From DQ towards DQG, one inequality at a time: nitryl chloride (NO₂Cl), (8e, 8o)

The model geometry is planar C2v, with these bond lengths in Å: N–Cl 1.88; each N–O 1.18. Angle: O1–N–O2 133°. H is the Coulomb Hamiltonian of 8 electrons in the 8 natural orbitals of a ¹A₁ CASSCF/cc-pVDZ solution, with 16 inner orbitals (8 a₁, 3 b₁, 5 b₂) kept full. This finite model is defined by its integrals in double precision, and its lower bounds say nothing about the continuum.

Orbitals (C2v labels; main atomic weights):
1 (a₁): σ(N–O); O 2p 53%, N 2s 42%
2 (b₂): σ(N–O); O 2p 59%, N 2p 39%
3 (a₁): σ(N–Cl); Cl 3p 51%, N 2p 37%
4 (a₂): nonbonding π; O 2p 99%
5 (b₁): π*(N–O); O 2p 53%, N 2p 41%
6 (a₁): σ*(N–Cl); Cl 3p 44%, N 2p 23%, N 2s 16%
7 (a₁): σ*(N–O); O 2p 37%, N 2s 26%, N 2p 21%
8 (b₂): σ*(N–O); N 2p 43%, O 2p 34%

The determinant Φ with occupations |22220000⟩ lies at −663.5053 hartree. E is H's lowest singlet eigenvalue, in millihartree (mEh) from there, and −E will be called the correlation energy. Starting from the DQ lower bound, how much does each short violated inequality of type G buy?

Energy bounds are rounded outwards (lower ones down, upper ones up). The gaps and percentages that follow come from the printed numbers.

⟨H⟩ is linear in the one- and two-electron density matrices (the moments), so its minimum under conditions that every state obeys is a lower bound, here certified in interval arithmetic. The minimizing moments are called the optimum. With annihilators a, occupations n = a†a and their total N, ⟨B†B⟩ ≥ 0 for any linear combination B of monomials aa (D), a†a† (Q) or a†a (G). The moments are spin-invariant, and obey the sum rules ⟨X(N − 8)⟩ = ⟨XS_z⟩ = 0 for X = 1 or a†a.

Full CI (480 ¹A₁ functions) gives a state Ψ with the leading weights |22220000⟩ 0.910, |22202000⟩ 0.038, |22020200⟩ 0.023, |21211010⟩ 0.0069, |11220011⟩ 0.0037, |20220002⟩ 0.0023 and occupations 1.986, 1.975, 1.944, 1.909, 0.092, 0.056, 0.022, 0.016. Ψ proves E ≤ −141.02 and is numerically exact, so a lower bound's gap to that is its own slack. DQ gives E ≥ −644.5, a gap of 357% of the correlation energy, and DQG gives E ≥ −157.90 (12%, in 0.2 s). Each step below finds a few monomials that expose a violation in the last optimum, imposes the condition on all their combinations (a small block of its matrix), and minimizes again. Progress is given as a share of the way from DQ to DQG. Moments are uncertified, and those of the DQ optimum include the occupations 1.840, 1.819, 1.816, 1.816, 0.184, 0.191, 0.178, 0.157.

Step 1. The optimum violates G on orbitals 4 [nonbonding π] and 5 [π*(N–O)]. Take B₁ = a†₅↓a₄↓ and B₂ = a†₄↑a₅↑.
rounded mean of | Ψ | DQ
B₁†B₁ = n₄↓(1−n₅↓) = n₄↓ − n₄↓n₅↓ | 0.954 | 0.827
B₂†B₂ = (1−n₄↑)n₅↑ = n₅↑ − n₄↑n₅↑ | 0.045 | 0.011
B₁†B₂ = a†₄↓a₅↓a†₄↑a₅↑ = a†₄↑a†₄↓a₅↓a₅↑ | −0.194 | −0.396
In the last column the cross term's size exceeds the Cauchy–Schwarz limit √(0.827×0.011) = 0.095. For B = B₁ + 2B₂, ⟨B†B⟩ = 0.827 + 4×0.011 − 4×0.396 = −0.713, against 0.358 in Ψ. Then E ≥ −630.6, up by 13.9, and 2.9% of the way.

Step 2. The optimum violates G on orbitals 2 [σ(N–O)], 4 [nonbonding π], 5 [π*(N–O)] and 7 [σ*(N–O)]. Take B₁ = a†₅↑a₄↑, B₂ = a†₂↑a₇↑ and B₃ = a†₂↓a₇↓.
rounded mean of | Ψ | after step 1
B₁†B₁ = n₄↑(1−n₅↑) = n₄↑ − n₄↑n₅↑ | 0.954 | 0.909
B₂†B₂ = (1−n₂↑)n₇↑ = n₇↑ − n₂↑n₇↑ | 0.006 | 0.083
B₃†B₃ = (1−n₂↓)n₇↓ = n₇↓ − n₂↓n₇↓ | 0.006 | 0.083
B₁†B₂ = a†₄↑a₅↑a†₂↑a₇↑ = −a†₂↑a†₄↑a₇↑a₅↑ | 0.036 | 0.299
B₁†B₃ = a†₄↑a₅↑a†₂↓a₇↓ = −a†₂↓a†₄↑a₇↓a₅↑ | 0.046 | 0.304
B₂†B₃ = a†₇↑a₂↑a†₂↓a₇↓ = −a†₂↓a†₇↑a₇↓a₂↑ | 0.003 | 0.000
For B = B₁ − 2B₂ − 2B₃, the last column gives ⟨B†B⟩ = 0.909 + 4×0.083 + 4×0.083 − 4×0.299 − 4×0.304 + 8×0.000 = −0.839, against 0.698 in Ψ. Then E ≥ −620.2, up by 10.4, and 5.0% of the way.

Step 3. The optimum violates G on orbitals 1, 2 [σ(N–O)], 3 [σ(N–Cl)], 6 [σ*(N–Cl)] and 7, 8 [σ*(N–O)]. Take B₁ = a†₆↑a₃↑, B₂ = a†₁↑a₇↑ and B₃ = a†₂↓a₈↓.
rounded mean of | Ψ | after step 2
B₁†B₁ = n₃↑(1−n₆↑) = n₃↑ − n₃↑n₆↑ | 0.970 | 0.907
B₂†B₂ = (1−n₁↑)n₇↑ = n₇↑ − n₁↑n₇↑ | 0.004 | 0.081
B₃†B₃ = (1−n₂↓)n₈↓ = n₈↓ − n₂↓n₈↓ | 0.005 | 0.081
B₁†B₂ = a†₃↑a₆↑a†₁↑a₇↑ = −a†₁↑a†₃↑a₇↑a₆↑ | 0.013 | 0.299
B₁†B₃ = a†₃↑a₆↑a†₂↓a₈↓ = −a†₂↓a†₃↑a₈↓a₆↑ | −0.020 | −0.245
B₂†B₃ = a†₇↑a₁↑a†₂↓a₈↓ = −a†₂↓a†₇↑a₈↓a₁↑ | −0.002 | 0.033
For B = B₁ − 2B₂ + 2B₃, the last column gives ⟨B†B⟩ = 0.907 + 4×0.081 + 4×0.081 − 4×0.299 − 4×0.245 − 8×0.033 = −0.885, against 0.890 in Ψ. Then E ≥ −606.5, up by 13.7, and 7.8% of the way.

Step 4. The optimum violates G on orbitals 1 [σ(N–O)], 3 [σ(N–Cl)], 6 [σ*(N–Cl)] and 7 [σ*(N–O)]. Take B₁ = a†₆↓a₃↓, B₂ = a†₁↑a₇↑ and B₃ = a†₃↑a₆↑.
rounded mean of | Ψ | after step 3
B₁†B₁ = n₃↓(1−n₆↓) = n₃↓ − n₃↓n₆↓ | 0.970 | 0.885
B₂†B₂ = (1−n₁↑)n₇↑ = n₇↑ − n₁↑n₇↑ | 0.004 | 0.088
B₃†B₃ = (1−n₃↑)n₆↑ = n₆↑ − n₃↑n₆↑ | 0.026 | 0.070
B₁†B₂ = a†₃↓a₆↓a†₁↑a₇↑ = −a†₁↑a†₃↓a₇↑a₆↓ | 0.011 | 0.211
B₁†B₃ = a†₃↓a₆↓a†₃↑a₆↑ = a†₃↑a†₃↓a₆↓a₆↑ | −0.154 | −0.270
B₂†B₃ = a†₇↑a₁↑a†₃↑a₆↑ = −a†₃↑a†₇↑a₆↑a₁↑ | −0.003 | 0.057
For B = B₁ − 2B₂ + 2B₃, the last column gives ⟨B†B⟩ = 0.885 + 4×0.088 + 4×0.070 − 4×0.211 − 4×0.270 − 8×0.057 = −0.863, against 0.454 in Ψ. Then E ≥ −595.1, up by 11.4, and 10% of the way.

Step 5. The optimum violates G on orbitals 1, 2 [σ(N–O)]. Take B₁ = a†₂↓a₁↓ and B₂ = a†₁↑a₂↑.
rounded mean of | Ψ | after step 4
B₁†B₁ = n₁↓(1−n₂↓) = n₁↓ − n₁↓n₂↓ | 0.012 | −0.013
B₂†B₂ = (1−n₁↑)n₂↑ = n₂↑ − n₁↑n₂↑ | 0.007 | −0.016
B₁†B₂ = a†₁↓a₂↓a†₁↑a₂↑ = a†₁↑a†₁↓a₂↓a₂↑ | 0.003 | −0.061
The last column's −0.016 for B₂ is already impossible, and the cross term makes it worse. For B = B₁ + B₂, ⟨B†B⟩ = −0.013 − 0.016 − 2×0.061 = −0.151, against 0.025 in Ψ. Then E ≥ −592.7, up by 2.4, and 11% of the way.

Step 6. The optimum violates G on orbitals 2 [σ(N–O)], 3 [σ(N–Cl)], 6 [σ*(N–Cl)] and 8 [σ*(N–O)]. Take B₁ = a†₈↓a₂↓, B₂ = a†₂↑a₈↑ and B₃ = a†₃↓a₆↓.
rounded mean of | Ψ | after step 5
B₁†B₁ = n₂↓(1−n₈↓) = n₂↓ − n₂↓n₈↓ | 0.985 | 0.911
B₂†B₂ = (1−n₂↑)n₈↑ = n₈↑ − n₂↑n₈↑ | 0.005 | 0.085
B₃†B₃ = (1−n₃↓)n₆↓ = n₆↓ − n₃↓n₆↓ | 0.026 | 0.078
B₁†B₂ = a†₂↓a₈↓a†₂↑a₈↑ = a†₂↑a†₂↓a₈↓a₈↑ | −0.050 | −0.282
B₁†B₃ = a†₂↓a₈↓a†₃↓a₆↓ = −a†₂↓a†₃↓a₈↓a₆↓ | −0.017 | −0.247
B₂†B₃ = a†₈↑a₂↑a†₃↓a₆↓ = −a†₃↓a†₈↑a₆↓a₂↑ | 0.004 | −0.018
For B = B₁ + 2B₂ + 2B₃, the last column gives ⟨B†B⟩ = 0.911 + 4×0.085 + 4×0.078 − 4×0.282 − 4×0.247 − 8×0.018 = −0.697, against 0.873 in Ψ. Then E ≥ −584.9, up by 7.8, and 12% of the way.

Step 7. The optimum violates G on orbitals 2 [σ(N–O)], 4 [nonbonding π], 5 [π*(N–O)] and 7 [σ*(N–O)]. Take B₁ = a†₅↓a₄↓, B₂ = a†₄↑a₅↑ and B₃ = a†₂↑a₇↑.
rounded mean of | Ψ | after step 6
B₁†B₁ = n₄↓(1−n₅↓) = n₄↓ − n₄↓n₅↓ | 0.954 | 0.883
B₂†B₂ = (1−n₄↑)n₅↑ = n₅↑ − n₄↑n₅↑ | 0.045 | 0.117
B₃†B₃ = (1−n₂↑)n₇↑ = n₇↑ − n₂↑n₇↑ | 0.006 | 0.086
B₁†B₂ = a†₄↓a₅↓a†₄↑a₅↑ = a†₄↑a†₄↓a₅↓a₅↑ | −0.194 | −0.322
B₁†B₃ = a†₄↓a₅↓a†₂↑a₇↑ = −a†₂↑a†₄↓a₇↑a₅↓ | 0.046 | 0.198
B₂†B₃ = a†₅↑a₄↑a†₂↑a₇↑ = −a†₂↑a†₅↑a₇↑a₄↑ | −0.011 | 0.033
For B = B₁ + 2B₂ − 2B₃, the last column gives ⟨B†B⟩ = 0.883 + 4×0.117 + 4×0.086 − 4×0.322 − 4×0.198 − 8×0.033 = −0.649, against 0.286 in Ψ. Then E ≥ −572.7, up by 12.2, and 15% of the way.

Step 8. The optimum violates G on orbitals 2 [σ(N–O)] and 5 [π*(N–O)]. Take B₁ = a†₂↑a₂↓ and B₂ = a†₅↑a₅↓.
rounded mean of | Ψ | after step 7
B₁†B₁ = (1−n₂↑)n₂↓ = n₂↓ − n₂↑n₂↓ | 0.008 | 0.036
B₂†B₂ = (1−n₅↑)n₅↓ = n₅↓ − n₅↑n₅↓ | 0.006 | 0.005
B₁†B₂ = a†₂↓a₂↑a†₅↑a₅↓ = a†₂↓a†₅↑a₅↓a₂↑ | 0.001 | −0.055
In the last column the cross term's size exceeds the Cauchy–Schwarz limit √(0.036×0.005) = 0.013. For B = B₁ + B₂, ⟨B†B⟩ = 0.036 + 0.005 − 2×0.055 = −0.069, against 0.016 in Ψ. Then E ≥ −571.2, up by 1.5, and 15% of the way.

Step 9. The optimum violates G on orbitals 1 [σ(N–O)], 3 [σ(N–Cl)], 6 [σ*(N–Cl)] and 7 [σ*(N–O)]. Take B₁ = a†₆↑a₃↑, B₂ = a†₃↓a₆↓ and B₃ = a†₁↑a₇↑.
rounded mean of | Ψ | after step 8
B₁†B₁ = n₃↑(1−n₆↑) = n₃↑ − n₃↑n₆↑ | 0.970 | 0.893
B₂†B₂ = (1−n₃↓)n₆↓ = n₆↓ − n₃↓n₆↓ | 0.026 | 0.089
B₃†B₃ = (1−n₁↑)n₇↑ = n₇↑ − n₁↑n₇↑ | 0.004 | 0.085
B₁†B₂ = a†₃↑a₆↑a†₃↓a₆↓ = a†₃↑a†₃↓a₆↓a₆↑ | −0.154 | −0.208
B₁†B₃ = a†₃↑a₆↑a†₁↑a₇↑ = −a†₁↑a†₃↑a₇↑a₆↑ | 0.013 | 0.195
B₂†B₃ = a†₆↓a₃↓a†₁↑a₇↑ = −a†₁↑a†₆↓a₇↑a₃↓ | −0.003 | 0.039
For B = B₁ + 2B₂ − 2B₃, the last column gives ⟨B†B⟩ = 0.893 + 4×0.089 + 4×0.085 − 4×0.208 − 4×0.195 − 8×0.039 = −0.335, against 0.446 in Ψ. Then E ≥ −570.2, up by 1.0, and 15% of the way.

Step 10. The optimum violates G on orbitals 3 [σ(N–Cl)], 4 [nonbonding π], 5 [π*(N–O)] and 8 [σ*(N–O)]. Take B₁ = a†₅↓a₄↓, B₂ = a†₄↑a₅↑ and B₃ = a†₃↑a₈↑.
rounded mean of | Ψ | after step 9
B₁†B₁ = n₄↓(1−n₅↓) = n₄↓ − n₄↓n₅↓ | 0.954 | 0.888
B₂†B₂ = (1−n₄↑)n₅↑ = n₅↑ − n₄↑n₅↑ | 0.045 | 0.112
B₃†B₃ = (1−n₃↑)n₈↑ = n₈↑ − n₃↑n₈↑ | 0.001 | 0.068
B₁†B₂ = a†₄↓a₅↓a†₄↑a₅↑ = a†₄↑a†₄↓a₅↓a₅↑ | −0.194 | −0.263
B₁†B₃ = a†₄↓a₅↓a†₃↑a₈↑ = −a†₃↑a†₄↓a₈↑a₅↓ | −0.016 | −0.180
B₂†B₃ = a†₅↑a₄↑a†₃↑a₈↑ = −a†₃↑a†₅↑a₈↑a₄↑ | 0.004 | −0.020
For B = B₁ + 2B₂ + 2B₃, the last column gives ⟨B†B⟩ = 0.888 + 4×0.112 + 4×0.068 − 4×0.263 − 4×0.180 − 8×0.020 = −0.324, against 0.330 in Ψ. Then E ≥ −568.0, up by 2.2, and 16% of the way.

Some later steps, taken in the same way:
step | type | the block's lowest eigenvalue | E ≥ | of the way | gap over −E
15 | G | −0.020 | −562.6 | 17% | 299%
20 | G | −0.012 | −559.4 | 17% | 297%
30 | G | −0.012 | −554.2 | 19% | 293%
40 | G | −0.0039 | −551.7 | 19% | 291%

At step 10, withdrawing the block of step 1, 2, 3, 4, 5, 6, 7, 8, 9 or 10 would cost under 0.1, 3.1, 11.5, 3.6, 2.3, 5.9, 5.9, 0.9, 1.3 or 2.2 mEh. After step 40, the whole matrix still has an eigenvalue of −0.68 in G.